OHe⁹⁺ at a bond length of 2, lowest δ state: finding a lower bound with a short, complete proof

An electron moves around two fixed nuclei on the z axis: A, of charge 8, at z = −1, and B, of charge 2, at z = 1. Its distances are a from A and b from B. E is the lowest level with angular momentum 2 about the z axis. In atomic units, without the constant Coulomb energy between A and B,
  H = −∇²/2 + V, with V = −8/a − 2/b.
A large variational calculation gives E ≈ −4.45368 (computed), and the continuum for this symmetry starts at 0. The task is to prove a lower bound without a basis set, and to find an upper bound.

Use the prolate spheroidal coordinates λ = (a + b)/2 and μ = (a − b)/2, and let p = λ² − μ², so that λ ≥ 1, −1 ≤ μ ≤ 1 and V = 6μ/p − 10λ/p. The lowest state is unique and has no nodes beyond those that its symmetry forces, so it is χ times a function of λ and μ, where χ = (x + iy)². As ∇²χ = 0, ∇²(χf) = χΔf, where Δf = ∇²f + 2∇χ·∇f/χ. Then
  |∇λ|² = (λ² − 1)/p, |∇μ|² = (1 − μ²)/p, ∇λ·∇μ = 0, Δλ = 6λ/p, Δμ = −6μ/p.

The local energy of φ = χ exp(−S) is
  W = Hφ/φ = V + ΔS/2 − |∇S|²/2.
For any state ψ of this form, integration by parts gives ⟨ψ|H − W|ψ⟩ = ∫|∇ψ − ψ∇φ/φ|²/2 ≥ 0, so E ≥ inf W (Barta's inequality). Here S must be finite inside the region. It may have cusps, but no kink across a surface, which would add a delta function to W. To be checked by hand, the proof must be short, so allow at most 25 terms in the numerator of W minus a constant, as one fraction in λ and μ. Limits are for ε → 0⁺. Proved bounds are rounded outwards, the window comes from the printed bounds, and its percentage is rounded up.

A beam search adds simple terms to S one at a time, within that limit, with constants sized from the variational calculation. At each step it keeps up to three forms of S, judged by their gap to the computed E and the length of the numerator, and in all it tries about 130. The steps below retrace the winning form, and show in hindsight that all but the last fall short of the final bound. Each new term is compared with others that are picked afterwards, from those that do clearly worse, or from the best few of those that are too long for the search.

Start with S = αλ + βμ, for which
  W = −α²(λ² − 1)/(2p) − β²(1 − μ²)/(2p) + (3α − 10)λ/p + 3(2 − β)μ/p.
A search over simple configurations finds a few that bound inf W from above.
  At λ = 1 + ε, μ = −1 (at A), εW tends to C₁ = 3α/2 + 3β/2 − 8, which must not be negative.
  At λ = 2, μ = 1 (on the axis, 1.0 from B), W is W₁ = −α²/2 + 2α − β − 14/3.
So inf W ≤ W₁ + 2C₁/3 = −α²/2 + 3α − 10 = −11/2 − (α − 3)²/2. Whatever the coefficients, that is at most −5.5.

Some candidates for a term γf, with all the coefficients optimized (computed):
  f | terms in the numerator | best γ | inf W
  λμ | 7 | no gain (meaning under about 1% of what is left to gain)
  ln(2 − μ²) | 13 | 0.40 | −4.54
  ln(2 − μ) | 11 | 1.8 | −4.48
  ln(2 + λ² − μ²) | 22 | 1.4 | −4.73
  ln(5 + λ − μ) | 15 | no gain
Another candidate within the limit, 1/(3 − μ), does better at this step. But the winning form has f = ln(2 − μ), for which Δf = (6μ/(2 − μ) − (1 − μ²)/(2 − μ)²)/p, so that S = αλ + βμ + γ ln(2 − μ) and
  W = −α²(λ² − 1)/(2p) + (3α − 10)λ/p + 3(2 − β)μ/p + 3γμ/(p(2 − μ)) − γ(1 − μ²)/(2p(2 − μ)²) − (1 − μ²)(β − γ/(2 − μ))²/(2p).
A search over simple configurations finds a few that bound inf W from above.
  At λ = 1.5, μ = −2/3 (0.83 from A), W is W₁ = −9α²/26 − 2β²/13 + 3βγ/26 − 9γ²/416 + 162α/65 + 72β/65 − 909γ/2080 − 684/65.
  At λ = 2, μ = 0 (in the midplane), W is W₂ = −3α²/8 − β²/8 + βγ/8 − γ²/32 + 3α/2 − γ/32 − 5.
So inf W ≤ 3W₁/5 + 2W₂/5 = −93α²/260 − 37β²/260 + 31βγ/260 − 53γ²/2080 + 681α/325 + 216β/325 − 2857γ/10400 − 2702/325, which is concave. Whatever the coefficients, that is at most −4.4623.

Some candidates for a term δf, with all the coefficients optimized (computed):
  f | terms in the numerator | best δ | inf W
  λμ² | 20 | 0.010 | −4.4770
  ln(λ) | 17 | −0.15 | −4.4594
  ln(1 + λ) | 16 | −0.40 | −4.4581
  ln(3 + λ + μ) | 25 | −0.36 | −4.4710
  λμ | 14 | no gain
  λ² | 17 | no gain
  μ/λ | 26 | −0.058 | −4.4742
The winning form has f = ln(1 + λ), for which Δf = (6λ/(1 + λ) − (λ² − 1)/(1 + λ)²)/p, so that S = αλ + βμ + γ ln(2 − μ) + δ ln(1 + λ).
The optimum has α ≈ 2.99, β ≈ 3.16, γ ≈ 1.81 and δ ≈ −0.395. To leave room to round the coefficients, aim for E ≥ −4.4586.

Round the coefficients to fractions one at a time, optimizing the rest again. Repeat with larger denominators, and keep the shortest proof found. With S = 2.985λ + 3.165μ + 1.81 ln(2 − μ) − 0.395 ln(1 + λ),
  p(V + 4.4586) = 4.4586λ² − 10λ + 6μ − 4.4586μ²
  pΔS/2 = 8.955λ − 1.185λ/(1 + λ) + 0.1975(λ² − 1)/(1 + λ)² − 9.495μ + 5.43μ/(2 − μ) − 0.905(1 − μ²)/(2 − μ)²
  p|∇S|²/2 = 0.5(2.985 − 0.395/(1 + λ))²(λ² − 1) + 0.5(1 − μ²)(3.165 − 1.81/(2 − μ))²
The variables separate, as p(W + 4.4586) = F + G with
  F = −1.045λ + 4.4586λ² − 1.185λ/(1 + λ) + 0.1975(λ² − 1)/(1 + λ)² − 0.5(2.985 − 0.395/(1 + λ))²(λ² − 1)
  G = −3.495μ − 4.4586μ² + 5.43μ/(2 − μ) − 0.905(1 − μ²)/(2 − μ)² − 0.5(1 − μ²)(3.165 − 1.81/(2 − μ))²
Numerically, F is lowest near λ = 1.56, at 2.79771, and G near μ = −0.61, at −2.79732. As p > 0, it is enough to prove F ≥ 2.7975 and G ≥ −2.7975.
Clearing the denominators of F,
  N = 80000(1 + λ)(F − 2.7975) = 28724 − 36232λ + 11005λ² + 279λ³
Put λ = 1 + w, with w ≥ 0. Then
  N = 3776 − 13385w + 11842w² + 279w³
    Its terms come closest to cancelling near w = 0.56, so try simple squares, including some that are small there, and choose among them by linear programming:
    = 5(4 − 7w)²(40 + w) + 570(1 − 2w)² + 6 + 15w + 42w² + 34w³
Clearing the denominators of G,
  M = 80000(2.7975 + G)(2 − μ)² = 5584 − 336μ − 30025μ² + 2688μ³ + 44001μ⁴
Put μ = 1 − 2v, with 0 ≤ v ≤ 1. Then
  M = 21912 − 247364v + 968180v² − 1429536v³ + 704016v⁴
    Its terms come closest to cancelling near v = 0.8, so try simple squares, including some that are small there, and choose among them by linear programming:
    = 340(8 − 46v + 45v²)² + 534v(2 − 3v²)² + 4v(1 − v)²(299 + 264v²) + 4(1 − v)³(38 + 1469v²) + 14v⁵
In the final forms, every term is a product of squares and of factors that are nonnegative in the allowed ranges, so W ≥ −4.4586 everywhere, and E ≥ −4.4586.

For an upper bound, try ψ = χP exp(−S), with S = αλ and P a polynomial. With the parameters optimized (computed), a constant polynomial gives −3.66732. Add up to three more terms, one at a time, for as long as each closes at least 5% of the gap to the computed E and leaves the working short.
For the first of them, 10 candidates are tried. The best, and a few of those that do clearly worse, would give:
  μ³: −3.94931
  μ: −4.17179
  λ: −3.66808
Keep μ.
The other nine are tried for the next term, and are listed in the same way:
  μ²: −4.38846
  λ²: −4.17181
  λ³: −4.17185
  λ: −4.17179
  μ⁴: −4.33829
Keep μ².
The other eight are tried for the next term, and are listed in the same way:
  λ³: −4.38849
  λμ: −4.38846
  λ²μ²: −4.38847
  λ: −4.38846
  μ³: −4.44436
Keep μ³.

Take S = 17λ/6 and P = 3 − 7μ + 11μ² − 8μ³. By the variational principle E ≤ ⟨WP² + |∇P|²/2⟩/⟨P²⟩, where ⟨X⟩ is the mean of X with weight |χ|² exp(−2S). Here
  W = V + ΔS/2 − |∇S|²/2 = (289 − 108λ + 432μ − 289λ²)/(72p)
  P² = 9 − 42μ + 115μ² − 202μ³ + 233μ⁴ − 176μ⁵ + 64μ⁶
  |∇P|²/2 = (49 − 308μ + 771μ² − 748μ³ − 244μ⁴ + 1056μ⁵ − 576μ⁶)/(2p)
The volume element times |χ|² is proportional to (1 − μ²)²(λ² − 1)²(λ² − μ²), with μ from −1 to 1 and λ from 1 to ∞. Every integrand is then a polynomial times exp(−kλ), and the integrals Aₙ of λⁿ exp(−kλ) obey Aₙ = A₀ + nAₙ₋₁/k.
With the exact means, ⟨P²⟩ ≈ 35.12067 and ⟨WP² + |∇P|²/2⟩ ≈ −156.0765, which proves E ≤ −4.44400.

Together, −4.4586 ≤ E ≤ −4.44400, a window of 0.0146. The continuum for this symmetry starts at 0, so the state is bound, and the window is at most 0.33% of its binding energy.